Enclosing the natural occupation numbers of AlBr

AlBr has a bond of 2.34 Å, with z pointing from Al to Br. Ĥ is the Coulomb Hamiltonian of 10 electrons (38 more are frozen) in 8 orbitals: 10σ² 11σ² 5π⁴ 12σ² of Hartree–Fock (RHF) in cc-pVTZ, and the 3 virtual combinations closest to the STO-3G space. Its rounded integrals define a finite-basis problem, not the continuum one. Energies are in mEh, with totals counted from E(RHF) = −2814.453 Eh. The Fock levels are 10σ −984 (95% on Br), 11σ −510 (63% on Br), 5π −415 (97% on Br), 12σ −329 (77% on Al), 6π 234 (97% on Al) and 13σ 376 (80% on Al). Percentages are uncertified weights of orbitals on atoms and, below, of vectors in excitations i → a of the RHF determinant (only the largest are listed).

ψ is the lowest of 328 ¹A₁ states (in C₂v), and n₁ ≥ … ≥ n₈ are the eigenvalues of its spin-summed one-electron density matrix. Given sharp floors L under its energy and β under the next level, bound them from the energies E and occupations of trial states φ: the normalized Møller–Plesset wavefunctions through a given order. Bounds are rounded outwards. Widths are taken from the printed bounds; other table entries, intermediate steps and diagnostics use unrounded values.

As an exception, sums of occupations come from their rounded bounds. The margin (±) from Weyl's inequality is rounded up.

The second ¹A₁ level (92% 5π → 6π), rounded down, is β = 376. A verified Cholesky factorization of Ĥ − β plus a rank-one term proves that only ψ lies below it (this step needs the whole matrix, and is not timed below). A converged Temple bound gives L ≈ −24.2461. By Eckart, the angle between φ and ψ has sin²θ ≤ (E − L)/(β − L). Half of any orbital's occupation is a probability, sin²α, and no measurement separates two states by more than their angle, so α moves by at most θ. By min–max this holds for each n_k.

Order 2 lies 0.44886 above L, so θ ≤ arcsin √(0.44886/400.246) ≈ 0.03350. Its n₆ = 0.0165 has α = 0.0908, so ψ's lies between 2 sin²(0.0908 − θ) and 2 sin²(0.0908 + θ), in [0.006, 0.031]. Its n₅ = 1.9665 has α = 1.4410, so ψ's lies between 2 sin²(1.4410 − θ) and 2 sin²(1.4410 + θ), in [1.947, 1.982]. Weyl's inequality with the trace distance gives only n₆ = 0.0165 ± 0.0670, which does not even prove it positive. The last column divides by the uncertified true n₆ = 0.0221.
φ | dimension | ms to find φ | E − L | θ ≤ | true θ (uncertified) | n₅ of φ | of ψ | n₆ of φ | of ψ | width/n₆
RHF | 1 | <0.1 | 24.2 | 0.249 | 0.17 | 2 | [1.878, 2] | 0 | [0, 0.122] | 5.5
order 1 | 44 | 0.3 | 3.13 | 0.0886 | 0.063 | 1.9822 | [1.933, 2] | 0.0091 | [0, 0.049] | 2.2
order 2 | 251 | 0.4 | 0.449 | 0.0335 | 0.024 | 1.9665 | [1.947, 1.982] | 0.0165 | [0.006, 0.031] | 1.1
order 3 | 328 | 0.5 | 0.0748 | 0.0137 | 0.0089 | 1.9596 | [1.951, 1.967] | 0.0201 | [0.015, 0.026] | 0.50
order 4 | 328 | 0.6 | 0.0197 | 0.00703 | 0.0034 | 1.9569 | [1.9527, 1.9610] | 0.0214 | [0.0186, 0.0245] | 0.27
order 6 | 328 | 0.7 | 0.00844 | 0.00460 | 0.0013 | 1.9558 | [1.9530, 1.9585] | 0.0221 | [0.0201, 0.0241] | 0.18
order 8 | 328 | 0.9 | 0.00704 | 0.00420 | 0.0011 | 1.9557 | [1.9531, 1.9582] | 0.0221 | [0.0204, 0.0240] | 0.16

With order 8's θ ≤ 0.00420:
occupation | φ's natural orbital | in φ | α | in ψ
n₁ | 93% 10σ | 1.9999 | 1.5634 | [1.99973, 1.99998]
n₂, n₃ | 100% 5π | 1.9980 | 1.5392 | [1.9974, 1.9986]
n₄ | 71% 11σ | 1.9939 | 1.5157 | [1.9929, 1.9949]
n₅ | 76% 12σ | 1.9557 | 1.4214 | [1.9531, 1.9582]
n₆, n₇ | 100% 6π | 0.0221 | 0.1054 | [0.0204, 0.0240]
n₈ | 100% 13σ | 0.0102 | 0.0716 | [0.0090, 0.0115]

The weak occupations, from n₆ on, add up to [0.0498, 0.0595], while 10 less the others gives [0.0497, 0.0595]. Between 0.02 and 1.98, a common rule for choosing active orbitals, lie n₅ to n₇, and provably no others. Lowering L by 0.1 would widen n₆ to [0.015, 0.030], by 1 to [0.006, 0.048] and by 10 to [0, 0.135].

Varying Al–Br, with new orbitals, order 8 gives:
Al–Br | E − L | β − L | θ ≤ | n₅ of φ | of ψ | n₆ of φ | of ψ
2.00 Å | 0.000196 | 451 | 0.000660 | 1.9636 (12σ) | [1.96327, 1.96398] | 0.0200 (6π) | [0.01975, 0.02028]
2.34 Å | 0.00704 | 400 | 0.00420 | 1.9557 (12σ) | [1.9531, 1.9582] | 0.0221 (6π) | [0.0204, 0.0240]
2.70 Å | 0.0743 | 359 | 0.0144 | 1.9480 (12σ) | [1.938, 1.957] | 0.0235 (6π) | [0.017, 0.031]
3.20 Å | 0.407 | 315 | 0.0361 | 1.9395 (11σ) | [1.912, 1.962] | 0.0244 (6π) | [0.011, 0.043]
3.70 Å | 0.910 | 281 | 0.0570 | 1.9338 (11σ) | [1.887, 1.969] | 0.0248 (6π) | [0.005, 0.057]